Contact forces on a line: energy bounds for AAAAABB with masses 1 : 1

Particles on a continuous line, at zero total momentum, have H = Σpᵢ²/2mᵢ − Σgᵢⱼ δ(xᵢ − xⱼ), with ħ = 1, masses m_A = 1 and m_B = 1, and couplings g_AA = 2, g_AB = 2 and g_BB = 1. Like particles are bosons. Bound the bottom E of the spectrum of AAAAABB, and test its stability.

Bounds given as decimals are rounded outwards (lower ones down, upper ones up), and decimal values of ε down. Percentages come from the printed numbers.

Pairs. If the kinetic energy is shared out as Σaᵢⱼpᵢⱼ², with pᵢⱼ conjugate to xᵢ − xⱼ, each attractive pair contributes at least −g²/4a. With μ the reduced mass, the naive a = 1/(12μ) drops the pairs' overall motion, and Hall and Post's a = (mᵢ + mⱼ)/(2μΣm) does not. Their optimized version also mixes spectators' momenta into each pᵢⱼ (particles are numbered alphabetically). Percentages are gaps to the best upper bound, relative to its size.
The attractive pairs AA, AB and BB get a = (1/6, 1/6, 1/6) and E ≥ 10 × (−6) + 10 × (−6) − 3/2 = −243/2 (127%), or a = (2/7, 2/7, 2/7) and E ≥ 10 × (−7/2) + 10 × (−7/2) − 7/8 = −567/8 (33%). With p₁₂ = (p₁ − p₂)/2, p₁₆ = (p₁ − p₆)/2 + (1/52)(p₂ + p₃ + p₄ + p₅) + (1/26)p₇ and p₆₇ = (p₆ − p₇)/2, the shares can be a = (0.29197, 0.29209, 0.15308), rounded down, and E ≥ −70.12 (31%).

Orderings. Cut space into the orderings of the particles, and split each contact's g into shares y and y′ for the two orderings that meet there. In one ordering, give the particles numbers u that step up by y from left to right. Completing the squares |∂ᵢΨ + 2mᵢuᵢΨ|², with Σmu shifted to 0, absorbs those shares and leaves the energy ε = −2[Σmu² − (Σmu)²/Σm], so E ≥ min ε. One choice is y = g/2. Another is Barta's, 2mᵢuᵢ = −∂ᵢ ln ψ for ψ = exp(−Σκᵢⱼ|xᵢ − xⱼ|) with κ = μg, and then ε is ψ's local energy. Mirror images are counted together.
Here κ = 1 (AA), 1 (AB) and 1/2 (BB).
ordering | ε for y = g/2 | 2mu from ψ | its ε
AAAAABB | −353/7 | −6, −4, −2, 0, 2, 9/2, 11/2 | −221/4
AAAABAB | −56 | −6, −4, −2, 0, 5/2, 4, 11/2 | −217/4
AAAABBA | −327/7 | −6, −4, −2, 0, 5/2, 7/2, 6 | −221/4
AAABAAB | −56 | −6, −4, −2, 1/2, 2, 4, 11/2 | −213/4
AAABABA | −56 | −6, −4, −2, 1/2, 2, 7/2, 6 | −217/4
AAABBAA | −314/7 | −6, −4, −2, 1/2, 3/2, 4, 6 | −221/4
AABAAAB | −56 | −6, −4, −3/2, 0, 2, 4, 11/2 | −209/4
AABAABA | −56 | −6, −4, −3/2, 0, 2, 7/2, 6 | −213/4
AABABAA | −56 | −6, −4, −3/2, 0, 3/2, 4, 6 | −217/4
ABAAAAB | −56 | −6, −7/2, −2, 0, 2, 4, 11/2 | −205/4
ABAAABA | −56 | −6, −7/2, −2, 0, 2, 7/2, 6 | −209/4
BAAAAAB | −56 | −11/2, −4, −2, 0, 2, 4, 11/2 | −201/4
Halving is limited by AAAABAB, where u = (0, 1, 2, 3, 4, 5, 6) and E ≥ −2[91 − 21²/7] = −56 (4.7%). Barta's choice is limited by AAAAABB, and gives E ≥ −221/4 (3.3%).

Best shares. Maximizing min ε, with y + y′ ≥ g at each contact, is a convex problem, whose solution is rounded here. The last column compares its multipliers with the orderings' probabilities in the best one-term trial state shown below, each rounded so that they add up to 1.
ordering | y | ε | probability
AAAAABB | 1, 1, 1, 1, 1.161, 0.5 | −53.50 | 0.094 / 0.089
AAAABAB | 1, 1, 1, 1.134, 0.839, 0.779 | −53.50 | 0.096 / 0.094
AAAABBA | 1, 1, 1, 1.19, 0.5, 1.221 | −53.48 | 0.090 / 0.086
AAABAAB | 1, 1, 1.119, 0.866, 1, 0.812 | −53.50 | 0.098 / 0.098
AAABABA | 1, 1, 1.164, 0.81, 0.785, 1.188 | −53.51 | 0.092 / 0.090
AAABBAA | 1, 1, 1.205, 0.5, 1.215, 1 | −53.49 | 0.089 / 0.086
AABAAAB | 1, 1.11, 0.881, 1, 1, 0.838 | −53.49 | 0.099 / 0.102
AABAABA | 1, 1.147, 0.836, 1, 0.821, 1.162 | −53.49 | 0.095 / 0.094
AABABAA | 1, 1.179, 0.795, 0.795, 1.179, 1 | −53.50 | 0.046 / 0.045
ABAAAAB | 1.106, 0.89, 1, 1, 1, 0.863 | −53.49 | 0.101 / 0.108
ABAAABA | 1.137, 0.853, 1, 1, 0.853, 1.137 | −53.50 | 0.048 / 0.049
BAAAAAB | 0.894, 1, 1, 1, 1, 0.894 | −53.51 | 0.052 / 0.059
So E ≥ −53.51, and with six decimals in y, E ≥ −53.4910 (0.016%, 0.1 s).

Upper bounds. The state exp(−Σ c × gap between neighbours) is continuous if each rate c depends only on the two groups that the gap separates, and an ordering then has weight Π1/c, as does its mirror image.
Barta's ψ has c = 6 (A|AAAABB), 11/2 (B|AAAAAB), 10 (AA|AAABB), 19/2 (AB|AAAAB), 10 (BB|AAAAA), 12 (AAA|AABB), 23/2 (AAB|AAAB) and 12 (ABB|AAAA), and the weighted mean of its ε gives E ≤ −53.45. A sum of six such terms gives −53.4827 (2.0 s).

Result. The same method bounds the fragments, whose energies are the break-up thresholds. For the whole cluster, −53.4910 ≤ E ≤ −53.4827. The thresholds obey E(AAAAAB) ≥ −35.0000, E(AAAABB) ≥ −32.8304, E(AAAAB) + E(AB) ≥ −21.0000 and E(AAAAA) + E(BB) ≥ −20.2500, and the rest are no lower than the last, so AAAAABB is stable by at least 18.